Weighted clusters for the spin-1/2 J–Q model on the J₁–J₂ triangular lattice, J = (1, 1), Q = 0.5

Spins 1/2 sit on the infinite J₁–J₂ triangular lattice. Its 2D cell has one site (A), and A(1,0) is A shifted by (1,0) cells. Each cell's six bonds form two symmetry classes:
class 1, J₁ = 1: A–A(1,0), A–A(0,1), A–A(1,−1) (first neighbours, making a connected net)
class 2, J₂ = 1: A–A(1,1), A–A(2,−1), A–A(1,−2) (second neighbours, making separate nets)
H = Σ J Sᵢ·Sⱼ − Q Σ R counts each bond once, with Q = 0.5 and ħ = 1. Each cell has a term R on the rings A–A(0,1)–A(1,0)–A(1,−1), A–A(0,1)–A(1,1)–A(1,0) and A–A(1,−1)–A(2,−1)–A(1,0). On a ring 1–2–3–4, R = Π₁₂Π₃₄ + Π₁₄Π₂₃, with the singlet projector Πᵢⱼ = 1/4 − Sᵢ·Sⱼ. Bound the ground-state energy per site, e.

Bounds are rounded outwards (lower ones down, upper ones up), and a tiny safety margin can shift even round values. Gaps and percentages come from the printed numbers.

Let c₁, c₂ be the means of ⟨S·S⟩ over each class and r that of ⟨R⟩ over the rings. Then e = 3c₁ + 3c₂ − 1.5 r. One bond has S·S = −3/4, 1/4 at total spin 0, 1, with levels −0.75, 0.25. R lies between 0 and 3/2. Term by term, e ≥ −9 × 0.75 = −6.7500.

Any state bounds e from above. These repeat a unit along the given cell vectors, perhaps with commuting or disjoint gates on top, so that interval arithmetic can evaluate them on the infinite lattice.
optimized unit | repeated by | e ≤
two unentangled spins | (1,0) (1,−2) | −1 + 10⁻⁶
one 16-site cluster | (4,−4) (2,2) | −1.2455
one 16-site cluster joined by three 4-site gates | (4,−4) (2,2) | −1.3132

For Anderson's cluster bound, spread one cell's total couplings, 3 for c₁, 3 for c₂ and −1.5 for r, over the matching terms in a cluster, to make an operator W. Averaged over its symmetry copies, ⟨W⟩ = e in the ground state, so e ≥ λ for its lowest eigenvalue λ. The weights can be tuned, and other terms added with weights that cancel over equivalent places, since neither changes that average. These are six of 46 clusters tried with tuned weights, each the best trade-off of bound and simplicity in its size range, except V, picked as a weaker contrast:
I, A with five of its twelve neighbours: A, A(−1,0), A(0,−1), A(−1,1), A(0,1), A(1,−1)
II, a class-1 triangle with five of its 18 neighbours: A, A(1,0), A(0,1), A(−1,1), A(1,1), A(1,−1), A(2,0), A(2,−1)
III, A with ten of its twelve neighbours: A, A(−1,0), A(0,−1), A(−1,1), A(1,0), A(0,1), A(1,−1), A(−1,−1), A(−2,1), A(1,−2), A(−1,2)
IV, A with its twelve neighbours: A, A(1,0), A(−1,0), A(0,1), A(0,−1), A(1,−1), A(−1,1), A(1,1), A(−1,−1), A(2,−1), A(−2,1), A(1,−2), A(−1,2)
V, a tetrahedron with nine of its 21 neighbours: A, A(1,0), A(0,−1), A(−1,1), A(2,0), A(0,−2), A(−2,2), A(1,1), A(−1,−1), A(2,−1), A(−2,1), A(1,−2), A(−1,2)
VI, A with its twelve neighbours and one further site: A, A(−1,0), A(0,−1), A(−1,1), A(1,0), A(0,1), A(1,−1), A(−2,0), A(−1,−1), A(−2,1), A(1,−2), A(−1,2), A(1,1), A(2,−1)

The table has certified lower bounds on e, with the number of free weights in brackets. The gap is from a row's best bound to the best trial state's energy, relative to 1.1257, that state's depth below the infinite-temperature energy −0.1875.
cluster | sites | bonds by class | equal weights | tuned weights | added pair terms | added four-site terms | gap | seconds
I | 6 | 9+4 | −2.4698 | −2.0582 (7) | none free | −1.9376 (18) | 55% | 0.1
II | 8 | 14+7 | −1.8813 | −1.7735 (13) | −1.7633 (15) | −1.6574 (78) | 31% | 0.4
III | 11 | 20+13 | −1.7739 | −1.5817 (22) | −1.5767 (30) | not run | 23% | 1
IV | 13 | 24+18 | −1.6694 | −1.5241 (5) | −1.5228 (6) | −1.4864 (52) | 15% | 17
V | 13 | 18+15 | −3.0382 | −2.0595 (6) | −1.9907 (10) | −1.8633 (83) | 49% | 16
VI | 14 | 27+20 | −1.6804 | −1.5197 (33) | −1.5022 (52) | not run | 17% | 17
On IV, tuned weights close 41% of the gap from −1.6694, added pair terms 0.36% and added four-site terms 10%. The 11 sites of III beat the 13 of V by 0.2866.

Number the sites of IV from 1 to 13. Each row's terms share its weight evenly.
for | terms | equal weight | mean in a ground state of that W | tuned weight
c₁ | 1–2, 1–3, 1–4, 1–5, 1–6, 1–7 | 0.75 | −0.165 | 2.03
c₁ | 2–4, 2–6, 3–5, 3–7, 4–7, 5–6 | 0.75 | −0.201 | 0.26
c₁ | 2–8, 2–10, 3–9, 3–11, 4–8, 4–13, 5–9, 5–12, 6–10, 6–12, 7–11, 7–13 | 1.5 | −0.092 | 0.71
c₂ | 1–8, 1–9, 1–10, 1–11, 1–12, 1–13 | 1 | 0.003 | 2.07
c₂ | 2–5, 2–7, 3–4, 3–6, 4–6, 5–7 | 1 | −0.094 | 0.76
c₂ | 8–10, 8–13, 9–11, 9–12, 10–12, 11–13 | 1 | −0.391 | 0.17
r | 1–4–2–6, 3–5–6–1, 3–7–1–5, 3–7–4–1, 5–1–2–6, 7–1–2–4 | −0.75 | 0.636 | −0.82
r | 1–4–8–2, 1–6–10–2, 5–1–6–12, 7–13–4–1, 9–3–1–5, 11–3–1–7 | −0.75 | 0.399 | −0.68
Equal weights let c₂ be −0.391 on 8–10 but 0.003 on the equivalent 1–8. Tuning gives these two terms the weights 0.028 and 0.35, and both means become −0.093 in a mixture of the tuned W's lowest states. For total Sᶻ = 1/2, 3/2, 5/2, 7/2, 9/2, W's lowest levels are −1.5242, −1.5242, −1.5216, −1.5216, −1.1771, and no other sector goes below the least of them. With these rounded weights, interval Cholesky factorization proves W ≥ −1.5243, so e ≥ −1.5243. The table's −1.5241 comes from a separate certificate, with the weights tuned to seven decimals.

That optimum still tells apart operators that the lattice makes equivalent. Added terms equalize the set below.
added terms | mean beforehand | weight
S·S on 2–3, 4–5, 6–7 | 0.205 | −0.35
S·S on 2–12, 2–13, 3–12, 3–13, 4–10, 4–11, 5–10, 5–11, 6–8, 6–9, 7–8, 7–9 | 0.212 | 0.35
The eight earlier weights are now 1.82, 0.32, 0.86, 2.11, 0.69, 0.2, −0.79, −0.71. With this rounding, W ≥ −1.5229, so e ≥ −1.5229, a gain of 0.0014. The table's −1.5228 comes from a separate certificate, with the weights tuned to seven decimals.

The best lower bound is the table's entry for IV with added four-site terms, whose certificate isn't printed. So −1.4864 ≤ e ≤ −1.3132, which is 0.3132 to 0.4864 below the unentangled state's −1. Diagonalizing 18 sites with periods (5,−3) (1,3) gives an uncertified −1.4406.
uncertified mean | optimum of cluster IV | best trial state | difference × coefficient in e
c₁ | −0.1552 | −0.1423 | 0.0387
c₂ | −0.0833 | −0.0665 | 0.0504
r | 0.5140 | 0.4578 | 0.0843
The last column adds up to 0.1734, which differs from cluster IV's gap of 0.1732 owing to rounding.

Retuning cluster IV, without added terms, at other values of Q gives these bounds, beside its uncertified means:
Q | e ≥ | c₁ | c₂ | r
−0.1 | −0.7358 | −0.09 | −0.18 | 0.25
0.1 | −0.9428 | −0.12 | −0.15 | 0.43
0.3 | −1.2199 | −0.14 | −0.12 | 0.49
0.7 | −1.8421 | −0.16 | −0.08 | 0.54
0.9 | −2.1676 | −0.17 | −0.06 | 0.55
1.3 | −2.8303 | −0.17 | −0.05 | 0.56
Used as a trial state at another Q, the original ground state has energy e + (−3r)(Q − 0.5), which can't be below that row's bound. Since e ≤ −1.3132, Q = 1.3 gives r ≤ (−2.8303 + 1.3132)/(−2.4) ≤ 0.633 and Q = −0.1 gives r ≥ (−0.7358 + 1.3132)/1.8 ≥ 0.320.